Contact forces on a line: energy bounds for ABC with masses 4 : 1 : 1

Particles on a continuous line, at zero total momentum, have H = Σpᵢ²/2mᵢ − Σgᵢⱼ δ(xᵢ − xⱼ), with ħ = 1, masses m_A = 4, m_B = 1 and m_C = 1, and couplings g_AC = 3, g_BC = 2 and g_AB = 1, 2 or 5. Bound the bottom E of the spectrum of ABC, and test its stability.

Bounds given as decimals are rounded outwards (lower ones down, upper ones up), and decimal values of ε down. Percentages come from the printed numbers.

Pairs. If the kinetic energy is shared out as Σaᵢⱼpᵢⱼ², with pᵢⱼ conjugate to xᵢ − xⱼ, each attractive pair contributes at least −g²/4a. With μ the reduced mass, the naive a = 1/(4μ) drops the pairs' overall motion, and Hall and Post's a = (mᵢ + mⱼ)/(2μΣm) does not. Their optimized version also mixes spectators' momenta into each pᵢⱼ (particles are numbered alphabetically). Percentages are gaps to the best upper bound, relative to its size.
For g_AB = 1, the attractive pairs AB, AC and BC get a = (5/16, 5/16, 1/2) and E ≥ −4/5 − 36/5 − 2 = −10 (63%), or a = (25/48, 25/48, 1/3) and E ≥ −12/25 − 108/25 − 3 = −39/5 (27%). With p₁₂ = (p₁ − p₂)/2 + (1/3)p₃, p₁₃ = (p₁ − p₃)/2 + (1/6)p₂ and p₂₃ = (p₂ − p₃)/2 − (3/14)p₁, the shares can be a = (0.28027, 0.57223, 0.55103), rounded down, and E ≥ −6.639 (8.5%).
For g_AB = 2, the attractive pairs AB, AC and BC get a = (5/16, 5/16, 1/2) and E ≥ −16/5 − 36/5 − 2 = −62/5 (56%), or a = (25/48, 25/48, 1/3) and E ≥ −48/25 − 108/25 − 3 = −231/25 (16%). With p₁₂ = (p₁ − p₂)/2 + (11/38)p₃, p₁₃ = (p₁ − p₃)/2 + (3/14)p₂ and p₂₃ = (p₂ − p₃)/2 − (1/10)p₁, the shares can be a = (0.41154, 0.53116, 0.47250), rounded down, and E ≥ −8.783 (10%).
For g_AB = 5, the attractive pairs AB, AC and BC get a = (5/16, 5/16, 1/2) and E ≥ −20 − 36/5 − 2 = −146/5 (66%), or a = (25/48, 25/48, 1/3) and E ≥ −12 − 108/25 − 3 = −483/25 (10%). With p₁₂ = (p₁ − p₂)/2 + (1/4)p₃, p₁₃ = (p₁ − p₃)/2 + (5/14)p₂ and p₂₃ = (p₂ − p₃)/2 + (1/6)p₁, the shares can be a = (0.57613, 0.42849, 0.36111), rounded down, and E ≥ −18.87 (7.6%).

Orderings. Cut space into the orderings of the particles, and split each contact's g into shares y and y′ for the two orderings that meet there. In one ordering, give the particles numbers u that step up by y from left to right. Completing the squares |∂ᵢΨ + 2mᵢuᵢΨ|², with Σmu shifted to 0, absorbs those shares and leaves the energy ε = −2[Σmu² − (Σmu)²/Σm], so E ≥ min ε. One choice is y = g/2. Another is Barta's, 2mᵢuᵢ = −∂ᵢ ln ψ for ψ = exp(−Σκᵢⱼ|xᵢ − xⱼ|) with κ = μg, and then ε is ψ's local energy. Mirror images are counted together.
For g_AB = 1, κ = 4/5 (AB), 12/5 (AC) and 1 (BC).
ordering | ε for y = g/2 | 2mu from ψ | its ε
ABC | −11/3 | −16/5, −1/5, 17/5 | −177/25
ACB | −35/3 | −16/5, 7/5, 9/5 | −97/25
BAC | −14/3 | −9/5, −8/5, 17/5 | −193/25
Halving is limited by ACB, where u = (0, 3/2, 5/2) and E ≥ −2[17/2 − 4²/6] = −35/3 (91%). Barta's choice is limited by BAC, and gives E ≥ −193/25 (26%).
For g_AB = 2, κ = 8/5 (AB), 12/5 (AC) and 1 (BC).
ordering | ε for y = g/2 | 2mu from ψ | its ε
ABC | −7 | −4, 3/5, 17/5 | −199/25
ACB | −35/3 | −4, 7/5, 13/5 | −159/25
BAC | −77/12 | −13/5, −4/5, 17/5 | −231/25
Halving is limited by ACB, where u = (0, 3/2, 5/2) and E ≥ −2[17/2 − 4²/6] = −35/3 (47%). Barta's choice is limited by BAC, and gives E ≥ −231/25 (16%).
For g_AB = 5, κ = 4 (AB), 12/5 (AC) and 1 (BC).
ordering | ε for y = g/2 | 2mu from ψ | its ε
ABC | −25 | −32/5, 3, 17/5 | −77/5
ACB | −35/3 | −32/5, 7/5, 5 | −93/5
BAC | −50/3 | −5, 8/5, 17/5 | −93/5
Halving is limited by ABC, where u = (0, 5/2, 7/2) and E ≥ −2[37/2 − 6²/6] = −25 (43%). Barta's choice is limited by ACB, and gives E ≥ −93/5 (6.0%).

Best shares. Maximizing min ε, with y + y′ ≥ g at each contact, is a convex problem, whose solution is rounded here. The last column compares its multipliers with the orderings' probabilities in the best one-term trial state, each rounded so that they add up to 1. For g_AB = 1:
ordering | y | ε | probability
ABC | 0.316, 1.648 | −6.182 | 0.242 / 0.221
ACB | 1.331, 0.352 | −6.181 | 0.325 / 0.372
BAC | 0.684, 1.669 | −6.184 | 0.433 / 0.407
So E ≥ −6.184, and with six decimals in y, E ≥ −6.182 (1.0%, 0.05 s).
For g_AB = 2:
ordering | y | ε | probability
ABC | 0.858, 1.334 | −7.982 | 0.262 / 0.260
ACB | 1.348, 0.666 | −7.979 | 0.304 / 0.330
BAC | 1.142, 1.652 | −7.980 | 0.434 / 0.410
So E ≥ −7.982, and with six decimals in y, E ≥ −7.980 (0.26%, 0.02 s).
For g_AB = 5:
ordering | y | ε | probability
ABC | 2.413, 0.292 | −17.55 | 0.314 / 0.329
ACB | 1.489, 1.708 | −17.56 | 0.241 / 0.235
BAC | 2.587, 1.511 | −17.57 | 0.445 / 0.436
So E ≥ −17.57, and with six decimals in y, E ≥ −17.558 (0.097%, 0.01 s).

Upper bounds. The state exp(−Σ c × gap between neighbours) is continuous if each rate c depends only on the two groups that the gap separates, and an ordering then has weight Π1/c, as does its mirror image.
For g_AB = 1, ψ has c = 16/5 (A|BC), 9/5 (B|AC) and 17/5 (C|AB), and the weighted mean of its ε gives E ≤ −211/35. Rates (3.5, 1.9, 3.2) give −6.087, and a sum of six such terms gives −6.121 (0.6 s).
For g_AB = 2, ψ has c = 4 (A|BC), 13/5 (B|AC) and 17/5 (C|AB), and the weighted mean of its ε gives E ≤ −7.928. Rates (4.1, 2.6, 3.3) give −7.945, and a sum of six such terms gives −7.959 (0.5 s).
For g_AB = 5, ψ has c = 32/5 (A|BC), 5 (B|AC) and 17/5 (C|AB), and the weighted mean of its ε gives E ≤ −17.51. Rates (6.5, 4.9, 3.5) give −17.532, and a sum of six such terms gives −17.541 (0.8 s).

Result. The same method bounds the fragments, whose energies are the break-up thresholds. For g_AB = 1, −6.182 ≤ E ≤ −6.121. The thresholds obey E(AC) ≥ −18/5, E(BC) ≥ −1 and E(AB) ≥ −2/5, so ABC is stable by at least 2.5. For g_AB = 2, −7.980 ≤ E ≤ −7.959. The thresholds obey E(AC) ≥ −18/5, E(AB) ≥ −8/5 and E(BC) ≥ −1, so ABC is stable by at least 4.3. For g_AB = 5, −17.558 ≤ E ≤ −17.541. The thresholds obey E(AB) ≥ −10, E(AC) ≥ −18/5 and E(BC) ≥ −1, so ABC is stable by at least 7.5.